Density-matrix conditions for a 2×3 ladder in the Hubbard model

The six sites have one orbital each, and the seven bonds are 1–2–3, 4–5–6, 1–4, 2–5 and 3–6. The Hamiltonian is H = −t Σ hᵢⱼ + U Σ nᵢ↑nᵢ↓, where hᵢⱼ = Σσ (c†ᵢσ cⱼσ + h.c.) hops along a bond. Here t = 1 and U = 4, so energies are in units of t.

We bound E₀, the lowest energy of this finite lattice model with five electrons and any spin, by minimizing ⟨H⟩ under conditions that every two-electron density matrix obeys. The dual solutions are verified in interval arithmetic.

Bounds are rounded outwards (lower ones down, upper ones up). Gaps, gains and their percentages come from the printed numbers.

The one-electron levels are ±2.414, ±1 and ±0.414, so five free electrons leave an open shell, with one in the orbital at −0.414. The best determinant found gives E₀ ≤ −3.678 and a Lanczos vector of spin 1/2 over 300 determinants gives E₀ ≤ −4.507, a correlation energy of 0.829.

Averaged over spin rotations and the four permutations of the sites that preserve H, the one- and two-electron density matrices have 117 distinct entries, which fix ⟨H⟩ and are tied by ⟨Σnᵢ⟩ = 5 and ⟨c†c(Σnᵢ − 5)⟩ = 0. Condition D asks for ⟨A†A⟩ ≥ 0 for every combination A of products cc, which gives blocks of 21 singlet and 15 triplet pairs. Alone, it lets all 10 electron pairs take the ground state of two electrons with the one-body terms divided by 4. That energy is at least −1.0259 for a singlet and −0.8536 for a triplet, so E₀ ≥ 10×(−1.0259) = −10.2590. This puts 4.39 electrons in one orbital.

Q does the same for c†c†, and G for c†c less a constant, with 36 charge and 36 spin operators. T1 and T2 ask for ⟨A†A + AA†⟩ ≥ 0 with A made of ccc or of c†cc, in which three-electron terms cancel; T2 has 216 spin-½ and 90 spin-3/2 operators. Symmetry splits the blocks further.

conditions | largest block | seconds | E₀ ≥ | gap/correlation energy
DQ | 8 | 0.05 | −5.641 | 137%
DG | 10 | 0.08 | −5.011 | 61%
DQG | 10 | 0.1 | −4.950 | 53%
DQG + T1 | 18 | 0.2 | −4.722 | 26%
DQG + T2 terms within a bond | 14 | 0.2 | −4.949 | 53%
DQG + T2 terms on any two sites | 26 | 0.2 | −4.862 | 43%
DQG + T1 + T2 | 56 | 0.9 | −4.635 | 15%
DQG at Sᶻ = ½, without the spin average | 20 | 0.4 | −4.807 | 36%

The optima found violate the missing conditions by these lowest eigenvalues, for A with a unit vector of coefficients over distinct products of spin orbitals.

optimum | Q (singlet, triplet) | G (charge, spin) | T1 (spin ½, 3/2) | T2 (spin ½, 3/2)
D | −1.3, −1.3 | −1.1, −6.6 | −1.4, −1.4 | −6.6, −6.6
DQ | imposed | −0.18, −0.28 | −0.11, −0.077 | −0.31, −0.31
DG | −0.074, ≥ 0 | imposed | −0.12, −0.019 | −0.14, −0.043
DQG | imposed | imposed | −0.054, −0.027 | −0.081, −0.049
DQG + T1 | imposed | imposed | imposed | −0.019, −0.020

A most violated T2 operator at the DQG optimum has 1%, 52% and 47% of its weight on one, two and three sites. Of the 0.315 that T1 and T2 gain together, T1 alone brings 72% and T2 within bonds 0.3%. Taking one block out of DQG lowers its unrounded bound by 0.411 for D's singlets, 0.240 for G's spin block, 0.061 for Q's singlets, 0.054 for G's charge block and 0.022 for D's triplets, and by under 0.001 for Q's triplets. Some of the uncertified optimal moments compare with the symmetry-averaged trial state's as follows.

moment | DQ | DQG | all five | trial state
⟨n₁⟩ | 0.845 | 0.844 | 0.846 | 0.850
⟨n₂⟩ | 0.810 | 0.813 | 0.809 | 0.799
⟨n₁↑n₁↓⟩ | 0.029 | 0.044 | 0.059 | 0.070
⟨n₂↑n₂↓⟩ | 0.018 | 0.039 | 0.056 | 0.066
⟨h₁₂⟩ | 0.876 | 0.873 | 0.888 | 0.908
⟨h₁₄⟩ | 1.102 | 0.968 | 0.986 | 1.034
⟨h₂₅⟩ | 0.539 | 0.545 | 0.502 | 0.457
⟨S₁·S₂⟩ | −0.270 | −0.181 | −0.178 | −0.161
⟨S₁·S₄⟩ | −0.436 | −0.246 | −0.235 | −0.241
⟨S₂·S₅⟩ | −0.120 | −0.060 | −0.040 | 0.007
natural occupation 2 | 1.845 | 1.660 | 1.671 | 1.756
natural occupation 3 | 0.885 | 0.959 | 0.960 | 0.952
natural occupation 4 | 0.155 | 0.234 | 0.202 | 0.192

As U varies, the first three rungs give these lower bounds.

U | best determinant | trial spin | E₀ ≤ | DQ | DG | DQG | last gap/correlation energy
−4 | −11.678 | 1/2 | −12.507 | −41.046 | −13.664 | −13.640 | 137%
1 | −6.245 | 1/2 | −6.326 | −6.513 | −6.379 | −6.366 | 49%
2 | −5.255 | 1/2 | −5.575 | −6.092 | −5.751 | −5.718 | 45%
4 | −3.678 | 1/2 | −4.507 | −5.641 | −5.011 | −4.950 | 53%
8 | −2.661 | 1/2 | −3.458 | −5.281 | −4.456 | −4.376 | 115%
16 | −2.414 | 1/2 | −2.778 | −5.056 | −4.147 | −4.044 | 348%